Two electrons in a triple well, in one dimension

Two electrons (ħ = m = 1) move in the continuum on the whole line, in the potential v(x) = −3 exp(−(x + 3)²/0.5625) − 4 exp(−x²/0.5625) − 3 exp(−(x − 3)²/0.5625). They have the softened Coulomb repulsion w(r) = 0.5/√(r² + 0.0625). E is the lowest singlet, and E′ the lowest triplet.

Bounds, including those on v, orbital energies and Onsager's cost, are rounded outwards (lower ones down, upper ones up). Gaps come from the printed numbers.

Cutting the line at ±8 with Neumann conditions can only lower E, and v ≥ −0.001 outside. With one or two electrons out there, their repulsion dropped and the rest bounded as below, the energy is at least −2.451 − 0.001 = −2.452 or −2 × 0.001 = −0.002. So a lower bound for |x| < 8 holds on the whole line, up to −2.452.

Inside the cuts, orbitals 1 to 4 have energies of at least −2.451, −1.703, −1.699, −0.273. Dropping w gives E ≥ −2 × 2.451 = −4.902.

Onsager: w is positive definite, so the two electrons with countercharges 0.2, 0.9 and 0.2 at −3, 0 and 3 have energy ≥ 0, self-terms included. In place of their repulsion, v gains 0.2w(|x + 3|) + 0.9w(|x|) + 0.2w(|x − 3|), at a cost of ½(2 + 0.2² + 0.9² + 0.2²)w(0) + 0.36w(3) + 0.04w(6) ≤ 2.954. The new levels inside the cuts give E ≥ −2 × 1.319 − 2.954 = −5.592, worse than dropping w.

A preliminary trial state gives E ≤ −3.99. Bazley's inequality w ≥ P[P(w + c)⁻¹P]⁻¹P − c holds for any projection P and shift c > 0. If P keeps the orbital products with energy under the cutoff −3.99 + c, all others stay at or above −3.99, and a finite matrix gives the bound. For the orbitals (1,1) alone, ⟨w⟩ ≈ 1.095 would become 1/0.4015 − 1.5 ≈ 0.991 at c = 1.5. The cutoff −2.49 keeps seven singlets and gives −4.007. The best trial state's main configurations in the first eight orbitals have these uncertified weights.
orbitals | energy | in that matrix's lowest state | in the best trial state
(1,3) | −2.451 − 1.699 = −4.150 | 0.7190 | 0.8302
(1,1) | −2 × 2.451 = −4.902 | 0.2805 | 0.1682
(2,2) | −2 × 1.703 = −3.406 | 0.0004 | 0.0004
(4,4) | −2 × 0.273 = −0.546 | left out | 0.0002
(2,4) | −1.703 − 0.273 = −1.976 | left out | 0.0002
all others | – | 0.0001 | 0.0008

Rayleigh–Ritz with walls at ±8 gives upper bounds, and gaps are relative to w's effect, 0.905.
c | cutoff | Neumann states | lower | upper | gap | time
1.5 | −2.49 | 7 | −4.007 | −3.993 | 1.5% | 30 ms
3 | −0.99 | 26 | −4.0003 | −3.9940 | 0.70% | 30 ms
5 | 1.01 | 65 | −3.9985 | −3.9960 | 0.28% | 40 ms
10 | 6.01 | 172 | −3.99755 | −3.99684 | 0.078% | 70 ms
30 | 26.01 | 597 | −3.997267 | −3.997209 | 0.0064% | 0.43 s
At the fixed cutoff 6.01, c = 0.5 gives −4.00325, c = 5 gives −3.99815, c = 10 gives −3.99755 and c = 11 gives only the omitted states' 6.01 − 11 = −4.99. Altogether −3.997267 ≤ E ≤ −3.997209.

The same method encloses the other state.
state | bound without w (inside the cuts) | main orbitals and weight | lower | upper | minus E
lowest triplet | −4.154 | (1,2), over 99% | −3.9774051 | −3.9773995 | [0.0198039, 0.0198675]

Other repulsions give:
w | E | E′ − E
0.05/√(r² + 0.0625) | [−4.79248, −4.79246] | [0.65669, 0.65673]
0.125/√(r² + 0.0625) | [−4.63099, −4.63094] | [0.52174, 0.52180]
0.25/√(r² + 0.0625) | [−4.36873, −4.36858] | [0.30349, 0.30365]
0.75/√(r² + 0.0625) | [−3.89524, −3.89522] | [0.00482, 0.00485]